Weighted clusters for a compass-type model on the pyrochlore lattice, K = (−1, −1)

Spins 1/2 with Pauli matrices σ = (X, Y, Z) sit on the infinite pyrochlore lattice (corner-sharing tetrahedra). Its 3D cell has four sites (A1 to A4), and A2(0,0,−1) is A2 shifted by (0,0,−1) cells. Each cell's twelve bonds form two symmetry classes:
class 1, K₁ = −1: x-bonds A1–A2, A1–A2(0,0,−1), A3–A4, A3–A4(−1,1,0) (making chains)
class 2, K₂ = −1: y-bonds A1–A3, A1–A3(1,0,0), A1–A4, A1–A4(0,1,0), A2–A3, A2–A3(1,0,1), A2–A4, A2–A4(0,1,1) (making a connected net)
H = Σ K σᵞᵢσᵞⱼ counts each bond once. Here γ is the bond's own axis. Bound the ground-state energy per site, e.

Bounds are rounded outwards (lower ones down, upper ones up), and a tiny safety margin can shift even round values. Unless stated otherwise, gaps and percentages come from the printed numbers.

Let k₁, k₂ be the means of ⟨σᵞσᵞ⟩ over each class. Then e = −k₁ − 2k₂. A site's half of its bonds splits by axis into anticommuting sums, with norms (1, 2) at A1. Their squares add, so e ≥ −√(1² + 2²) ≥ −2.2361.

Any state bounds e from above. These repeat a unit along the given cell vectors, perhaps with commuting or disjoint gates on top, so that interval arithmetic can evaluate them on the infinite lattice.
optimized unit | repeated by | e ≤
four unentangled spins | (1,0,0) (0,1,0) (0,0,1) | −2 + 10⁻⁶
four spins with 12 commuting gates exp(−iθSᶻSᶻ), one a bond, in local axes | (1,0,0) (0,1,0) (0,0,1) | −2.0620
one 16-site cluster | (1,1,1) (1,−1,1) (1,−1,−1) | −2.0393
one 16-site cluster joined by three 4-site gates | (1,1,1) (1,0,2) (1,−1,−1) | −2.0626

For Anderson's cluster bound, spread one cell's total couplings, −4 for k₁ and −8 for k₂, over the matching terms in a cluster, to make an operator W. Averaged over its symmetry copies, ⟨W⟩ = 4e in the ground state, so e ≥ λ/4 for its lowest eigenvalue λ. The weights can be tuned, and other terms added with weights that cancel over equivalent places, since neither changes that average. These are six of 48 clusters tried with tuned weights, each the best trade-off of bound and simplicity in its size range, except III, picked as a weaker contrast:
I, a triangle with two of its ten neighbours: A1, A3, A4, A3(1,−1,0), A4(−1,1,0)
II, A1 with its six neighbours: A1, A2, A2(0,0,−1), A3, A4, A3(1,0,0), A4(0,1,0)
III, a tetrahedron with four of its twelve neighbours: A1, A2, A3, A4, A1(0,0,1), A2(0,0,−1), A3(1,−1,0), A4(−1,1,0)
IV, a triangle with six of its ten neighbours: A1, A3, A4, A2, A2(0,0,−1), A2(−1,0,−1), A2(0,−1,−1), A3(1,−1,0), A4(−1,1,0)
V, A1 with its six neighbours and four further sites: A1, A2, A2(0,0,−1), A3, A4, A3(1,0,0), A4(0,1,0), A3(0,1,0), A4(1,0,0), A3(1,−1,0), A4(−1,1,0)
VI, A1 with its six neighbours and six further sites: A1, A2, A2(0,0,−1), A3, A4, A3(1,0,0), A4(0,1,0), A3(0,1,0), A4(1,0,0), A3(1,−1,0), A4(−1,1,0), A1(1,−1,0), A1(−1,1,0)

The table has certified lower bounds on e, with the number of free weights in brackets. The gap is from a row's best bound to the best trial state's energy, relative to that energy's magnitude, 2.0626.
cluster | sites | bonds by class | equal weights | tuned weights | added pair terms | added four-site terms | gap | seconds
I | 5 | 3+2 | −2.1719 | −2.1548 (1) | −2.1358 (3) | none free | 3.5% | 0.1
II | 7 | 4+8 | −2.1094 | −2.0958 (2) | −2.0740 (6) | −2.0727 (12) | 0.49% | 0.6
III | 8 | 6+4 | −2.1072 | −2.1071 (1) | −2.0702 (3) | none free | 0.37% | 1
IV | 9 | 5+8 | −2.1181 | −2.0772 (6) | −2.0682 (30) | not run | 0.27% | 2
V | 11 | 8+8 | −2.1050 | −2.0727 (3) | −2.0653 (21) | not run | 0.13% | 5
VI | 13 | 8+12 | −2.1045 | −2.0693 (4) | −2.0654 (27) | not run | 0.14% | 47
On V, tuned weights close 76% of the gap from −2.1050 and added pair terms 17%.

Number the sites of V from 1 to 11. Each row's terms share its weight evenly.
for | terms | equal weight | mean in a ground state of that W | tuned weight
k₁ | 1–2, 1–3 | −1 | 0.096 | −2
k₁ | 4–5, 6–7 | −1 | 0.197 | −1
k₁ | 4–11, 5–10, 6–9, 7–8 | −2 | 0.306 | −1
k₂ | 1–4, 1–5, 1–6, 1–7 | −4 | 0.937 | −7
k₂ | 2–4, 2–5, 3–6, 3–7 | −4 | 0.942 | −1
Equal weights let k₁ be 0.096 on 1–2 but 0.306 on the equivalent 4–11. Tuning gives these two terms the weights −1.0 and −0.25, and both means become 0.159 in a mixture of the tuned W's lowest states. With these rounded weights, interval Cholesky factorization proves W ≥ −8.2909, so e ≥ −2.0728. The table's −2.0727 comes from a separate certificate, with the weights tuned to seven decimals.

That optimum still tells apart operators that the lattice makes equivalent. Added terms equalize the sets (a) and (b) in turn, each the best of up to four tried, using three of the 18 further free weights.
set | added terms | mean just before its turn | weight
(a) | Y₂Y₃ | 0.973 | 0.9
(a) | Y₄Y₁₀, Y₇Y₉, Y₆Y₈, Y₅Y₁₁ | 0.000 | −0.9
(b) | Y₁Y₈, Y₁Y₉, Y₁Y₁₀, Y₁Y₁₁ | 0.968 | −0.6
(b) | Y₂Y₆, Y₂Y₇, Y₃Y₄, Y₃Y₅ | 0.962 | −0.7
(b) | Y₂Y₁₀, Y₂Y₁₁, Y₃Y₈, Y₃Y₉ | 0.970 | 1.3
The five earlier weights are now −1.5, −1.2, −1.3, −5.3, −2.7. With this rounding, W ≥ −8.2650, so e ≥ −2.0663, a gain of 0.0065. With unrounded weights, the two steps bring 86% and 14% of the gain. The table's −2.0653 comes from a separate certificate, with all 21 free weights tuned to seven decimals.

The best lower bound is the table's entry for V with added pair terms, whose certificate isn't printed. So −2.0653 ≤ e ≤ −2.0626, which is 0.0626 to 0.0653 below the unentangled state's −2. Diagonalizing 16 sites with periods (1,1,1) (1,−1,1) (1,−1,−1) gives an uncertified −2.0648.
uncertified mean | optimum of cluster V | best trial state | difference × coefficient in e
k₁ | 0.1371 | 0.1257 | 0.0114
k₂ | 0.9641 | 0.9685 | −0.0088
The last column adds up to 0.0026, which differs from cluster V's gap of 0.0027 owing to rounding.

Retuning cluster V, without added terms, at other values of K₂ gives these bounds, beside its uncertified means:
K₂ | e ≥ | k₁ | k₂
−1.75 | −3.5386 | 0.08 | 0.99
−1.5 | −3.0457 | 0.10 | 0.98
−1.25 | −2.5561 | 0.12 | 0.97
−0.75 | −1.6044 | 0.24 | 0.91
−0.5 | −1.1972 | 0.56 | 0.64
0 | −1.0001 | 1.00 | 0.00
Used as a trial state at another K₂, the original ground state has energy e + (2k₂)(K₂ + 1), which can't be below that row's bound. Since e ≤ −2.0626, K₂ = −0.75 gives k₂ ≥ (−1.6044 + 2.0626)/0.5 ≥ 0.916 and K₂ = −1.5 gives k₂ ≤ (−3.0457 + 2.0626)/(−1) ≤ 0.984.